Charge transfer with three strictly correlated electrons on 5 sites of a triangular lattice

A finite lattice model has three electrons, at most two per site. Along two unit vectors at 60°, the sites are A (0,0), B (1,1), C (3,0), D (5,0), E (3,1):

  A     C   D
     B   E

The screened pair energy 120 exp(−r/2)/r is rounded to w = 73, 29, 22, 9, 5, 2 at squared distances r² = 1, 3, 4, 9, 13, 25. A pair on one site has w = 110. For 0 ≤ x ≤ 1 the mean occupations are ρ = A 1.4 − x, B 1 − x, C 0.6, D x, E x. A plan is a mixture of configurations (lists of occupied sites) with these means, and V(x) is the least mean repulsion of any plan.

The pair energies are
    A   B   C   D   E
A 110  29   9   2   5
B     110  29   5  22
C         110  22  73
D             110  29
E                 110

Lower bounds. For a potential u on the sites, let c be the least of repulsion minus summed u over the 30 configurations. Averaging over a plan gives V(x) ≥ c + Σ u_i ρ_i(x), a line of slope u_D + u_E − u_A − u_B. Each u below is optimal at the stated x, and a configuration that attains c is in brackets.
1. At x = 0, u = (132, 71, 31, 0, 20) has c = 168 − 335 = −167 (AAB) and Σuρ = 274.4 − 183x, so V ≥ 107.4 − 183x.
2. At x = 1, u = (0, 20, 88, 37, 91) has c = 33 − 125 = −92 (ACD) and Σuρ = 72.8 + 108x, so V ≥ −19.2 + 108x.
3. Lines 1 and 2 cross at x ≈ 0.44, where u = (11, 34, 65, 0, 54) has c = 67 − 110 = −43 (ABC) and Σuρ = 88.4 + 9x, so V ≥ 45.4 + 9x.
4. Lines 1 and 3 cross at x ≈ 0.32, where u = (95, 34, 31, 0, 20) has c = 128 − 221 = −93 (AAC) and Σuρ = 185.6 − 109x, so V ≥ 92.6 − 109x.
5. Lines 2 and 3 cross at x ≈ 0.65, where u = (0, 20, 51, 0, 54) has c = 56 − 74 = −18 (ABE) and Σuρ = 50.6 + 34x, so V ≥ 32.6 + 34x.
6. Lines 3 and 5 cross at x ≈ 0.51, where u = (0, 23, 54, 0, 54) has c = 56 − 77 = −21 (ABE) and Σuρ = 55.4 + 31x, so V ≥ 34.4 + 31x.

Upper bounds. At both ends, and wherever the highest line changes, a plan attains it:
x = 0: 0.6 ABC + 0.4 AAB costs 0.6·67 + 0.4·168 = 107.4.
Lines 1 and 4, x = 14.8/74 = 0.2: 0.4 ABC + 0.2 AAC + 0.2 ABD + 0.2 ABE costs 0.4·67 + 0.2·128 + 0.2·36 + 0.2·56 = 70.8.
Lines 4 and 3, x = 47.2/118 = 0.4: 0.4 ABE + 0.4 ACD + 0.2 ABC costs 0.4·56 + 0.4·33 + 0.2·67 = 49.
Lines 3 and 6, x = 11/22 = 0.5: 0.4 ABE + 0.4 ACD + 0.1 ACE + 0.1 BCD costs 0.4·56 + 0.4·33 + 0.1·87 + 0.1·56 = 49.9.
Lines 6 and 5, x = 1.8/3 = 0.6: 0.4 ACD + 0.2 ABE + 0.2 ACE + 0.2 BDE costs 0.4·33 + 0.2·56 + 0.2·87 + 0.2·56 = 53.
Lines 5 and 2, x = 51.8/74 = 0.7: 0.3 ACD + 0.3 ACE + 0.3 BDE + 0.1 ADE costs 0.3·33 + 0.3·87 + 0.3·56 + 0.1·36 = 56.4.
x = 1: 0.6 CDE + 0.4 ADE costs 0.6·124 + 0.4·36 = 88.8.
Mixing neighbouring plans attains it in between, so V is exact throughout. Its greatest sag below its end-to-end chord is 50.96, and relative to that the largest gap was 42% with 2 lines, 18% with 3, 6.9% with 4 and 0.52% with 5.

At a kink two potentials are optimal, so their difference stops a combination of counts n from fluctuating:
x | slope | in every optimal plan
0.2 | −183 → −109 | n(AB) = 2
0.4 | −109 → 9 | 17n(CE) − 42n(A) = −25
0.5 | 9 → 31 | n(DE) = 1
0.6 | 31 → 34 | n(BC) = 1
0.7 | 34 → 108 | n(AB) = 1
For any bias b between −109 and 9, V(x) − bx is least at x = 0.4.